A Robin wall in a quadratic-plus-quartic potential

(a) A particle on x > 0, with ψ′(0) = −ψ(0), has H = −d²/dx² + V with V = x⁴/4 − x² (ħ²/2m = 1). Enclose its lowest energy E₀.
(b) As in (a), with V = x⁴/2 − x².
(c) As in (a), with V = 4x⁴ − x².

Bounds are rounded outwards (lower ones down, upper ones up). Gaps and percentages come from the rounded numbers as printed.

(a) The energy is ∫(ψ′² + Vψ²) − ψ(0)². Completing the square with any W gives ∫((ψ′ + Wψ)² + Uψ²), with U = V + W′ − W², plus a boundary term. The boundary term is (W(0) − 1)ψ(0)², so W(0) = 1 gives E₀ ≥ inf U.

For W = 1, U = x⁴/4 − x² − 1, and
  U + 2 = x⁴/4 − x² + 1 = (1/4)(x² − 2)² ≥ 0
so E₀ ≥ −2.

With W = 1 + ax, inf U is largest near a = −0.472. For W = 1 − x/2, U = x⁴/4 − x² − 1/2 − (x²/4 − x + 1), and
  U + 13/8 = x⁴/4 − 5x²/4 + x + 1/8 = (x − 4/3)²(x²/4 + 2x/3 + 9/128) + 5x²/384 + x/432 ≥ 0
so E₀ ≥ −13/8 = −1.625.

With W = 1 + ax + bx², inf U is largest near a = −0.463 and b = 0.205. For W = 1 − 7x/16 + 3x²/16, U = x⁴/4 − x² + 3x/8 − 7/16 − (9x⁴/256 − 21x³/128 + 145x²/256 − 7x/8 + 1), and
  U + 3/2 = x(x − 4/3)²(55x/256 + 283/384) + (13/768)(x − 16/9)² + 35/3888 ≥ 0
so E₀ ≥ −3/2 = −1.5.

Upper bound. In this form of the energy a trial state needs no condition at 0. Take ψ = (1 + x/2)φ with φ = e^(−3x/2), so that ψ′/φ = −3x/4 − 1. Averaging over the normalized φ², ⟨xⁿ⁺¹⟩/⟨xⁿ⟩ = (n + 1)/3, so ⟨x⟩ = 1/3, ⟨x²⟩ = 2/9, ⟨x³⟩ = 2/9, ⟨x⁵⟩ = 40/81 and ⟨x⁶⟩ = 80/81. Then
  norm = ⟨x²/4 + x + 1⟩ = 1/18 + 1/3 + 1 = 25/18
  kinetic = ⟨9x²/16 + 3x/2 + 1⟩ = 1/8 + 1/2 + 1 = 13/8
  potential = ⟨x⁶/16 + x⁵/4 − x³ − x²⟩ = 5/81 + 10/81 − 2/9 − 2/9 = −7/27
Also ψ(0)²/∫φ² = 3, so E₀ ≤ (13/8 − 7/27 − 3)/(25/18) = −353/300 < −1.176.

So −1.500 ≤ E₀ ≤ −1.176, a gap of 43% of the height above the sum of min V and the bare contact level (0.762). Numerically (uncertified) E₀ ≈ −1.2376. On the same scale the lower bounds −2.000, −1.625 and −1.500 miss it by 100%, 51% and 34%, and the upper by 8.1%.

(b) The boundary term is (W(0) − 1)ψ(0)², so W(0) = 1 gives E₀ ≥ inf U.

For W = 1, U = x⁴/2 − x² − 1, and
  U + 3/2 = x⁴/2 − x² + 1/2 = (1/2)(x² − 1)² ≥ 0
so E₀ ≥ −3/2 = −1.5.

With W = 1 + ax, inf U is largest near a = −0.313. For W = 1 − x/3, U = x⁴/2 − x² − 1/3 − (x²/9 − 2x/3 + 1), and
  U + 4/3 = x⁴/2 − 10x²/9 + 2x/3 = (1/2)x²(x − 1)² + x(x − 29/36)² + 23x/1296 ≥ 0
so E₀ ≥ −4/3 > −1.334.

With W = 1 + ax + bx², inf U is largest near a = −0.250 and b = 0.250. For W = 1 − x/4 + x²/4, U = x⁴/2 − x² + x/2 − 1/4 − (x⁴/16 − x³/8 + 9x²/16 − x/2 + 1), and
  U + 5/4 = 7x⁴/16 + x³/8 − 25x²/16 + x = x(x − 1)²(7x/16 + 1) ≥ 0
so E₀ ≥ −5/4 = −1.25.

Upper bound. Take ψ = (1 + 4x/3)φ with φ = e^(−2x), so that ψ′/φ = −8x/3 − 2/3. Averaging over the normalized φ², ⟨xⁿ⁺¹⟩/⟨xⁿ⟩ = (n + 1)/4, so ⟨x⟩ = 1/4, ⟨x²⟩ = 1/8, ⟨x³⟩ = 3/32, ⟨x⁴⟩ = 3/32, ⟨x⁵⟩ = 15/128 and ⟨x⁶⟩ = 45/256. Then
  norm = ⟨16x²/9 + 8x/3 + 1⟩ = 2/9 + 2/3 + 1 = 17/9
  kinetic = ⟨64x²/9 + 32x/9 + 4/9⟩ = 8/9 + 8/9 + 4/9 = 20/9
  potential = ⟨8x⁶/9 + 4x⁵/3 − 23x⁴/18 − 8x³/3 − x²⟩ = 5/32 + 5/32 − 23/192 − 1/4 − 1/8 = −35/192
Also ψ(0)²/∫φ² = 4, so E₀ ≤ (20/9 − 35/192 − 4)/(17/9) = −1129/1088 < −1.037.

Take ψ = (1 + 3x/2 + 3x²/2)φ with φ = e^(−5x/2), so that ψ′/φ = −15x²/4 − 3x/4 − 1. Averaging over the normalized φ², ⟨xⁿ⁺¹⟩/⟨xⁿ⟩ = (n + 1)/5, so ⟨x⟩ = 1/5, ⟨x²⟩ = 2/25, ⟨x³⟩ = 6/125, ⟨x⁴⟩ = 24/625, ⟨x⁵⟩ = 24/625, ⟨x⁶⟩ = 144/3125, ⟨x⁷⟩ = 1008/15625 and ⟨x⁸⟩ = 8064/78125. Then
  norm = ⟨9x⁴/4 + 9x³/2 + 21x²/4 + 3x + 1⟩ = 54/625 + 27/125 + 21/50 + 3/5 + 1 = 2903/1250
  kinetic = ⟨225x⁴/16 + 45x³/8 + 129x²/16 + 3x/2 + 1⟩ = 27/50 + 27/100 + 129/200 + 3/10 + 1 = 551/200
  potential = ⟨9x⁸/8 + 9x⁷/4 + 3x⁶/8 − 3x⁵ − 19x⁴/4 − 3x³ − x²⟩ = 9072/78125 + 2268/15625 + 54/3125 − 72/625 − 114/625 − 18/125 − 2/25 = −18988/78125
Also ψ(0)²/∫φ² = 5, so E₀ ≤ (551/200 − 18988/78125 − 5)/(2903/1250) < −1.071.

So −1.250 ≤ E₀ ≤ −1.071, a gap of 44% of the height above the sum of min V and the bare contact level (0.404). Numerically (uncertified) E₀ ≈ −1.0960. On the same scale the lower bounds −1.500, −1.334 and −1.250 miss it by 100%, 59% and 38%, and the upper bounds −1.037 and −1.071 by 15% and 6.2%.

(c) The boundary term is (W(0) − 1)ψ(0)², so W(0) = 1 gives E₀ ≥ inf U.

For W = 1, U = 4x⁴ − x² − 1, and
  U + 17/16 = 4x⁴ − x² + 1/16 = 4(x² − 1/8)² ≥ 0
so E₀ ≥ −17/16 > −1.063.

With W = 1 + ax + bx², inf U is largest near a = 0.289 and b = 0.965. For W = 1 + 3x/10 + x², U = 4x⁴ − x² + 2x + 3/10 − (x⁴ + 3x³/5 + 209x²/100 + 3x/5 + 1), and
  U + 11/15 = 3x⁴ − 3x³/5 − 309x²/100 + 7x/5 + 1/30 = (x − 2/3)²(3x² + 27x/8 + 3/40) + x³/40 + x²/600 ≥ 0
so E₀ ≥ −11/15 > −0.734.

Upper bound. Take ψ = (1 + 5x/2)φ with φ = e^(−3x), so that ψ′/φ = −15x/2 − 1/2. Averaging over the normalized φ², ⟨xⁿ⁺¹⟩/⟨xⁿ⟩ = (n + 1)/6, so ⟨x⟩ = 1/6, ⟨x²⟩ = 1/18, ⟨x³⟩ = 1/36, ⟨x⁴⟩ = 1/54, ⟨x⁵⟩ = 5/324 and ⟨x⁶⟩ = 5/324. Then
  norm = ⟨25x²/4 + 5x + 1⟩ = 25/72 + 5/6 + 1 = 157/72
  kinetic = ⟨225x²/4 + 15x/2 + 1/4⟩ = 25/8 + 5/4 + 1/4 = 37/8
  potential = ⟨25x⁶ + 20x⁵ − 9x⁴/4 − 5x³ − x²⟩ = 125/324 + 25/81 − 1/24 − 5/36 − 1/18 = 11/24
Also ψ(0)²/∫φ² = 6, so E₀ ≤ (37/8 + 11/24 − 6)/(157/72) = −66/157 < −0.420.

Take ψ = (1 + 3x + 6x²)φ with φ = e^(−4x), so that ψ′/φ = −24x² − 1. Averaging over the normalized φ², ⟨xⁿ⁺¹⟩/⟨xⁿ⟩ = (n + 1)/8, so ⟨x⟩ = 1/8, ⟨x²⟩ = 1/32, ⟨x³⟩ = 3/256, ⟨x⁴⟩ = 3/512, ⟨x⁵⟩ = 15/4096, ⟨x⁶⟩ = 45/16384, ⟨x⁷⟩ = 315/131072 and ⟨x⁸⟩ = 315/131072. Then
  norm = ⟨36x⁴ + 36x³ + 21x² + 6x + 1⟩ = 27/128 + 27/64 + 21/32 + 3/4 + 1 = 389/128
  kinetic = ⟨576x⁴ + 48x² + 1⟩ = 27/8 + 3/2 + 1 = 47/8
  potential = ⟨144x⁸ + 144x⁷ + 48x⁶ − 12x⁵ − 17x⁴ − 6x³ − x²⟩ = 2835/8192 + 2835/8192 + 135/1024 − 45/1024 − 51/512 − 9/128 − 1/32 = 2371/4096
Also ψ(0)²/∫φ² = 8, so E₀ ≤ (47/8 + 2371/4096 − 8)/(389/128) = −6333/12448 < −0.508.

So −0.734 ≤ E₀ ≤ −0.508, a gap of 45% of the height above the sum of min V and the bare contact level (0.504). Numerically (uncertified) E₀ ≈ −0.5582. On the same scale the lower bounds −1.063 and −0.734 miss it by 100% and 35%, and the upper bounds −0.420 and −0.508 by 27% and 10%.